Order of two Bloch levels at Γ in a base-centred monoclinic lattice with space group C2/c

A particle in the infinite continuum has H = −∇² + V, with

V = −1.5 C₁ − 0.8 C₂
C₁ = cos x cos y
C₂ = sin 2y sin z

The coordinates are the phases bᵢ·r of the conventional cell's reciprocal basis, so ∇² = ∂x² + 0.5∂x∂z + 0.75∂y² + 2∂z², with energies in units of ħ²b₁²/2m. Reciprocal vectors G = (h, j, l) have integer entries with h + j even, and |G|² = h² + 0.5hl + 0.75j² + 2l².

At Bloch vector k = (0, 0, 0), sector A is odd under (x, y, z) → (x, −y, z + π) and (−x, −y, −z). Sector B is even under (x, −y, z + π), and odd under (−x, −y, −z). Bound their lowest levels, E_A and E_B, and Δ = E_B − E_A.

Bounds are rounded outwards (lower ones down, upper ones up). Percentages and bounds on Δ come from the printed numbers.

Term by term V ≥ −(1.5×1 + 0.8×1) = −2.3, and subdividing the cell proves V ≥ v = −2.

Sector A has symmetrized waves of kinetic energy 1.75, 2, 3, …, of which ten are needed.

function | kinetic energy t | mean square
f₁ = cos x sin y | 1.75 | 1/4
f₂ = sin z | 2 | 1/2
f₃ = sin 2y | 3 | 1/2
f₄ = sin(x − z) cos y | 3.25 | 1/4
f₅ = sin(x + z) cos y | 4.25 | 1/4
f₆ = cos 2x sin 2y | 7 | 1/4
f₇ = cos x sin 3y | 7.75 | 1/4
f₈ = sin(x − z) cos 3y | 9.25 | 1/4
f₉ = sin(x + z) cos 3y | 10.25 | 1/4
f₁₀ = cos 4y sin z | 14 | 1/4

C₁f₁ = (1/4) f₃ + (1/4) f₆
C₂f₁ = −(1/4) f₄ + (1/4) f₅ + (1/4) f₈ − (1/4) f₉
Vf₁ = −0.375 f₃ + 0.2 f₄ − 0.2 f₅ − 0.375 f₆ − 0.2 f₈ + 0.2 f₉
C₁f₃ = (1/2) f₁ + (1/2) f₇
C₂f₃ = (1/2) f₂ − (1/2) f₁₀
Vf₃ = −0.75 f₁ − 0.4 f₂ − 0.75 f₇ + 0.4 f₁₀

So f₁ has energy θ = 1.75, and squared couplings (after normalization) w₃ = 0.375²×2 = 0.28125, w₄ = 0.2² = 0.04, w₅ = 0.2² = 0.04, w₆ = 0.375² = 0.140625, w₈ = 0.2² = 0.04 and w₉ = 0.2² = 0.04. Orthogonal to f₁ and f₃, H ≥ t + v ≥ 2 − 2 = 0. So E = −0.06 is a lower bound if the Schur complement of H − E on f₁ and f₃ is nonnegative. Each other function lowers that by at most the product of its couplings over t + v − E, which leaves 1/4 × [[a, b], [b, c]], with
a = 1.81 − 0.04/1.31 − 0.04/2.31 − 0.140625/5.06 − 0.04/7.31 − 0.04/8.31 ≥ 1.724
c = 6.12 − 0.32/0.06 − 0.5625/5.81 − 0.16/12.06 ≥ 0.676
b = −0.75
As a > 0 and ac ≥ b², E_A ≥ −0.06. From above, f₁ + u f₃ has energy (1.75 − 1.5 u + 6 u²)/(1 + 2 u²), and u = 0.26 gives E_A ≤ 1.56.

Sector B starts at t = 1.75, 3.25, 4, …, of which ten are needed.

function | t | mean square
g₁ = sin x cos y | 1.75 | 1/4
g₂ = cos(x − z) sin y | 3.25 | 1/4
g₃ = sin 2x | 4 | 1/2
g₄ = cos(x + z) sin y | 4.25 | 1/4
g₅ = sin 2x cos 2y | 7 | 1/4
g₆ = cos(2x − z) sin 2y | 8 | 1/4
g₇ = cos(x − z) sin 3y | 9.25 | 1/4
g₈ = sin 3x cos y | 9.75 | 1/4
g₉ = cos(2x + z) sin 2y | 10 | 1/4
g₁₀ = cos(x + z) sin 3y | 10.25 | 1/4

C₁g₁ = (1/4) g₃ + (1/4) g₅
C₂g₁ = (1/4) g₂ − (1/4) g₄ + (1/4) g₇ − (1/4) g₁₀
Vg₁ = −0.2 g₂ − 0.375 g₃ + 0.2 g₄ − 0.375 g₅ − 0.2 g₇ + 0.2 g₁₀
C₁g₃ = (1/2) g₁ + (1/2) g₈
C₂g₃ = (1/2) g₆ − (1/2) g₉
Vg₃ = −0.75 g₁ − 0.4 g₆ − 0.75 g₈ + 0.4 g₉

Here θ = 1.75, and w₂ = 0.2² = 0.04, w₃ = 0.375²×2 = 0.28125, w₄ = 0.2² = 0.04, w₅ = 0.375² = 0.140625, w₇ = 0.2² = 0.04 and w₁₀ = 0.2² = 0.04. Keeping g₁ and g₃, with E = 1.152 below 3.25 − 2:
a = 0.598 − 0.04/0.098 − 0.04/1.098 − 0.140625/3.848 − 0.04/6.098 − 0.04/7.098 ≥ 0.1046
c = 5.696 − 0.16/4.848 − 0.5625/6.598 − 0.16/6.848 ≥ 5.5543
b = −0.75
As a > 0 and ac ≥ b², E_B ≥ 1.152. From above, g₁ + u g₃ has energy (1.75 − 1.5 u + 8 u²)/(1 + 2 u²), and u = 0.16 gives E_B ≤ 1.632.

So far −0.408 ≤ Δ ≤ 1.692, which leaves the order open. Now let P project on a sector's n functions of least kinetic energy, listed above or not. Ritz's upper bound ignores the rest. Schur's lower bound keeps the couplings to them, but lowers V to −2 among them. Aronszajn's lowers W = V + 2 ≥ 0 to WP(PWP)⁻¹PW, and also bounds the second level, which Temple's inequality needs.

sector | n | Ritz (upper) | Schur | Aronszajn | Temple | (upper − best lower)/splitting | time
A | 1 | 1.75 | −0.01 | −0.01 | no bound | 752% | 3 ms
A | 3 | 1.51 | 0.81 | 0.96 | −6.09 | 235% | 4 ms
A | 7 | 1.359 | 1.307 | 1.310 | 0.786 | 21% | 3 ms
A | 17 | 1.3248 | 1.3197 | 1.3198 | 1.2278 | 2.1% | 4 ms
A | 38 | 1.320488 | 1.320456 | 1.320457 | 1.319253 | 0.013% | 7 ms
A | 85 | 1.32045973 | 1.32045955 | 1.32045955 | 1.32044759 | 7.7×10⁻⁵% | 15 ms
B | 1 | 1.75 | 1.09 | 1.15 | no bound | 256% | 3 ms
B | 3 | 1.61 | 1.50 | 1.50 | 1.21 | 47% | 2 ms
B | 7 | 1.570 | 1.550 | 1.551 | 1.496 | 8.1% | 4 ms
B | 16 | 1.55484 | 1.55455 | 1.55455 | 1.55271 | 0.12% | 5 ms
B | 36 | 1.5546027 | 1.5545929 | 1.5545930 | 1.5544891 | 0.0041% | 5 ms
B | 82 | 1.55459384 | 1.55459382 | 1.55459382 | 1.55459348 | 8.5×10⁻⁶% | 12 ms

Hence 0.23413409 ≤ Δ ≤ 0.23413429, and A is lower. Among all the levels at this k (uncertified), E_A is band 2 and E_B is band 3.

First-order perturbation theory gives Δ = 0, missing the splitting. Second order gives 1.75 − 0.28125/1.25 − 0.04/1.5 − 0.04/2.5 − 0.140625/5.25 − 0.04/7.5 − 0.04/8.5 ≈ 1.4455 for A, which is provably too high, by about 53% of |Δ|. For B it gives 1.75 − 0.04/1.5 − 0.28125/2.25 − 0.04/2.5 − 0.140625/5.25 − 0.04/7.5 − 0.04/8.5 ≈ 1.5455, which is provably too low, by about 3.9% of |Δ|.

Against E_A ≈ 1.3205, at n = 7 the Ritz value, 1.3583, is 0.0378 too high and the Schur bound, 1.3073, is 0.0132 too low. The omitted part of the state has mean kinetic energy 7.9 and mean potential −0.5 (uncertified), where the bound assumes −2. Giving every omitted function the least of their kinetic energies, 7, makes the Schur bound 1.2932, which multiplies its error by 2.1. Using the floor −2.3 instead makes the Schur bound 1.3035, which multiplies its error by 1.3.